The hyperfine ground state of an organic radical with 9 nuclei

A spin 1/2, S₁, has H = Σ A S₁·I (model values, MHz) with 1 × ¹³C (I = 1/2, A = 20), 1 × ²H (I = 1, A = 15), 4 × ¹H (I = 1/2, A = 8), 1 × ²H (I = 1, A = 1) and 2 × ¹⁹F (I = 1/2, A = −5). Bound the lowest energy E₀.

Bounds are rounded outwards (lower ones down, upper ones up), term by term in the sums for δ. Errors come from the printed bounds.

E₀ is at least the sum of the minima of H's parts, and for spins a ≤ b a dot product lies between −a(b+1) and ab. Nucleus by nucleus, E₀ ≥ −20×(1/2)×(1/2 + 1) − 15×(1/2)×(1 + 1) − 4×8×(1/2)×(1/2 + 1) − 1×(1/2)×(1 + 1) − 2×5×(1/2)×(1/2) = −57.5.

Call the groups' total spins S₂ to S₆. A star of bonds has no sign problem, so by Perron–Frobenius the ground state has each at its largest size, K = 1/2 for S₂, 1 for S₃, 4×1/2 = 2 for S₄, 1 for S₅ and 2×1/2 = 1 for S₆. Lieb–Mattis gives its total spin, S = |1/2 + 1 + 2 + 1 − 1 − 1/2| = 3. The collinear state gives E₀ ≤ −(1/2)×(20×1/2 + 15×1 + 8×2 + 1×1 + 5×1) = −23.5, and group by group E₀ ≥ −20×(1/2)×(1/2 + 1) − 15×(1/2)×(1 + 1) − 8×(1/2)×(2 + 1) − 1×(1/2)×(1 + 1) − 5×(1/2)×1 = −45.5.

Slice the couplings into nested layers, each with one coupling to a sum of spins S(…):
  5 S₁·S₂ ≥ −5×(1/2)×(1/2 + 1) = −3.75
  7 S₁·S(2,3) ≥ −7×(1/2)×(3/2 + 1) = −8.75
  7 S₁·S(2,3,4) ≥ −7×(1/2)×(7/2 + 1) = −15.75
  S₁·S(2,3,4,5) ≥ −1×(1/2)×(9/2 + 1) = −2.75
  −5 S₁·S₆ ≥ −5×(1/2)×1 = −2.5
So E₀ ≥ −33.5.

The negative couplings give at least −2.5, and the positive ones can be treated better. For spin 1/2 and A > 0 the ground state has every group up and the central spin down, mixed with single flip-flops. Its energy is −ΣAK/2 − δ, where the secular equation reads δ = Σ A²K/(2ΣAK + 2δ − A). Here 2ΣAK = 84 and A²K = 20²×1/2 = 200, 15²×1 = 225, 8²×2 = 128, 1²×1 = 1. The right side falls with δ, so upper and lower bounds alternate, starting from half the largest A:
  δ ≤ 10 gives δ ≥ 200/84 + 225/89 + 128/96 + 1/103 ≥ 2.38 + 2.528 + 1.333 + 0.009 = 6.25
  δ ≥ 6.25 gives δ ≤ 200/76.5 + 225/81.5 + 128/88.5 + 1/95.5 ≤ 2.615 + 2.761 + 1.447 + 0.011 = 6.834
  δ ≤ 6.834 gives δ ≥ 200/77.668 + 225/82.668 + 128/89.668 + 1/96.668 ≥ 2.575 + 2.7217 + 1.4274 + 0.0103 = 6.7344
  δ ≥ 6.7344 gives δ ≤ 200/77.4688 + 225/82.4688 + 128/89.4688 + 1/96.4688 ≤ 2.5817 + 2.7284 + 1.4307 + 0.0104 = 6.7512
So E₀ ≥ −2.5 − (84/4 + 6.7512) = −30.2512.

From above, couple spins of sizes a and b to c (a ⊗ b → c), step by step. In a coupled state Sᵢ acts as gᵢS(X) (projection theorem), with g = 1 at first. Joining X to Y adds the energy G times the product S(X)·S(Y), where G = Σ A gᵢgⱼ over the bonds between them:
  Align S(1,6) to 3/2: g = 1/3 for spin 1/2 and 2/3 for spin 1, inner bonds −5×0.5 = −2.5.
  Align S(2,3,4) to 7/2: g = 1/7 for spin 1/2, 2/7 for spin 1 and 4/7 for spin 2.
  S(1,6) with S(2,3,4), 3/2 ⊗ 7/2 → 2: product (6 − 3.75 − 15.75)/2 = −6.75, G = 20×(1/7)×(1/3) + 15×(2/7)×(1/3) + 8×(1/3)×(4/7) = 82/21, energy −369/14; g scales by (3.75 − 6.75)/6 = −1/2 and 3/2.
  S(1,2,3,4,6) with S₅, 2 ⊗ 1 → 3: product (12 − 6 − 2)/2 = 2, G = 1×(−1/6) = −1/6, energy −1/3.
So E₀ ≤ −2.5 − 369/14 − 1/3 = −613/21, with S = 3.

Diagonalizing 41 states certifies −30.121 ≤ E₀ ≤ −30.120 MHz. Measured from the upper end, and relative to the 6.62 that it gains below the collinear state, the errors are 414% for nuclei, 232% for groups, 51% for layers, 2.0% for δ and 14% for the coupled state. At total Sᶻ = 3, ⟨Sᶻ⟩ ≈ −0.328 for S₁, 0.394 for S₂, 0.839 for S₃, 1.809 for S₄, 0.994 for S₅ and −0.708 for S₆.